Ground state of 24 particles with the inverse-cube repulsion 1/r³ on an open cylinder

24 identical classical particles lie on the cylinder ρ = 1, 0 ≤ z ≤ 2 (ρ is the distance from the z axis). Each of the 276 pairs adds v = 1/r³, with r the straight-line distance. Enclose the lowest energy E₀ over all configurations.

Bounds, including the cost of any other n, are rounded outwards (lower ones down, upper ones up). Gaps come from the printed bounds.

The tangent in r² at r = 2.04 gives v ≥ 0.29447 − 0.042457r² (rounded outwards). All points lie in a ball of squared radius 2, so Σ_pairs r² ≤ 1152, and E₀ ≥ 32.3. A regular 24-gon at ρ = 1 has the distances 0.261, 0.518, 0.765, 1, 1.218, 1.414, 1.587, 1.732, 1.848, 1.932, 1.983, 2. Unrounded, they give v = 56.2, 7.21, 2.23, 1.00, 0.554, 0.354, 0.250, 0.192, 0.159, 0.139, 0.128, 0.125, so E₀ ≤ 1644.

The best of 600 numerical descents (point group D4d), with its particles grouped by place on the meridian, and with distances and energies from the unrounded positions:
particles | ρ | z | azimuths φ (°) | nearest r | Σv within
8 | 1 | 0 | 0 46 90 136 180 226 270 316 | 0.754 | 22.4640
4 | 1 | 0.844 | 23 113 203 293 | 0.826 | 1.6642
4 | 1 | 1.156 | 68 158 248 338 | 0.826 | 1.6642
8 | 1 | 2 | 1 45 91 135 181 225 271 315 | 0.754 | 22.4640
Pairs between rows add 14.8773 (1 with 2), 8.0035 (1 with 3), 4.8640 (1 with 4), 15.4019 (2 with 3), 8.0035 (2 with 4), 14.8773 (3 with 4). The total, verified and rounded up, gives E₀ ≤ 114.284.

Let K(x, x′) = Σ_m K_m(s, s′) cos m(φ − φ′), s being the place on the meridian. If each K_m is a positive semidefinite form in a few functions of s, then Σ_ij K, with i = j included, is a sum of squares. Subtracting it and sharing the one-body terms among the pairs gives E₀ ≥ 276 min [v − 2K(x, x′) + W(x) + W(x′)] with W = −K(x, x)/23. With functions adapted to the trial configuration above, a semidefinite program picks K at sampled positions, and the minimum is then bounded rigorously on small cells that cover all positions. Its dual, the relaxed optimum, is a pair distribution that no configuration need have. The table gives its (uncertified) particle count and mean z in zones cut midway between the rows above. Gaps are relative to 24a|v′(a)| = 168, with a = 0.754 the median nearest distance.
functions for m = 0, 1, … | relaxed optimum | lower bound | gap | seconds
4 3 2 | 9.54 at ≈0, 2.65 at 0.79, 2.34 at 1.24, 9.47 at 2 | 68.8 | 27% | 4.3
5 4 3 3 1 | 8.81 at ≈0, 3.36 at 0.78, 3.02 at 1.24, 8.81 at 2 | 92.8 | 13% | 5.2
7 5 5 5 4 3 2 | 8.09 at ≈0, 4.02 at 0.82, 3.79 at 1.19, 8.1 at 2 | 110.79 | 2.1% | 4.7
9 7 7 7 7 6 5 5 4 2 | 7.92 at ≈0, 4.12 at 0.83, 4.04 at 1.17, 7.92 at 2 | 114.149 | 0.080% | 9.8
11 10 10 9 9 9 8 7 7 6 5 4 3 | 7.99 at ≈0, 4.01 at 0.84, 4.01 at 1.16, 7.99 at 2 | 114.180 | 0.062% | 16

A harmonic costs nothing on a thin ring where its own sum vanishes. On the trial's first row of 8, the unrounded angles give Σ_ij cos m(φ − φ′) = 0, 0, 0, 0.04, 0, 0, 0, 63.85, 0, 0, 0, 0.34 for m = 1 to 12. Most of the best kernel's gap of 0.104 is lost in passing from sampled positions to whole cells.

The number n of particles with 0.4375 < z < 1.5625 is 8 in the trial and 8.02 in the best kernel's relaxed optimum. Once n is fixed, pairs with two, one or no particles there can have separate minima. For n = 8 a new kernel gives 28 × 0.3612 + 128 × 0.414675 + 120 × 0.425161 ≥ 114.211. One more kernel is made for n = 0 to 7 together and one for n = 9 to 24 together (70 s in all), and each n takes the best bound from any kernel, the earlier ones included:
n | E, at least
0 to 5 | 118.561
6 | 116.786
7 | 114.933
8 | 114.211
9 | 114.676
10 | 115.401
11 to 24 | 116.081
Every ground state thus has n = 8, and any other n costs at least 0.39 more. In all, 114.211 ≤ E₀ ≤ 114.284, a gap of 0.043% against the tangent's 49%.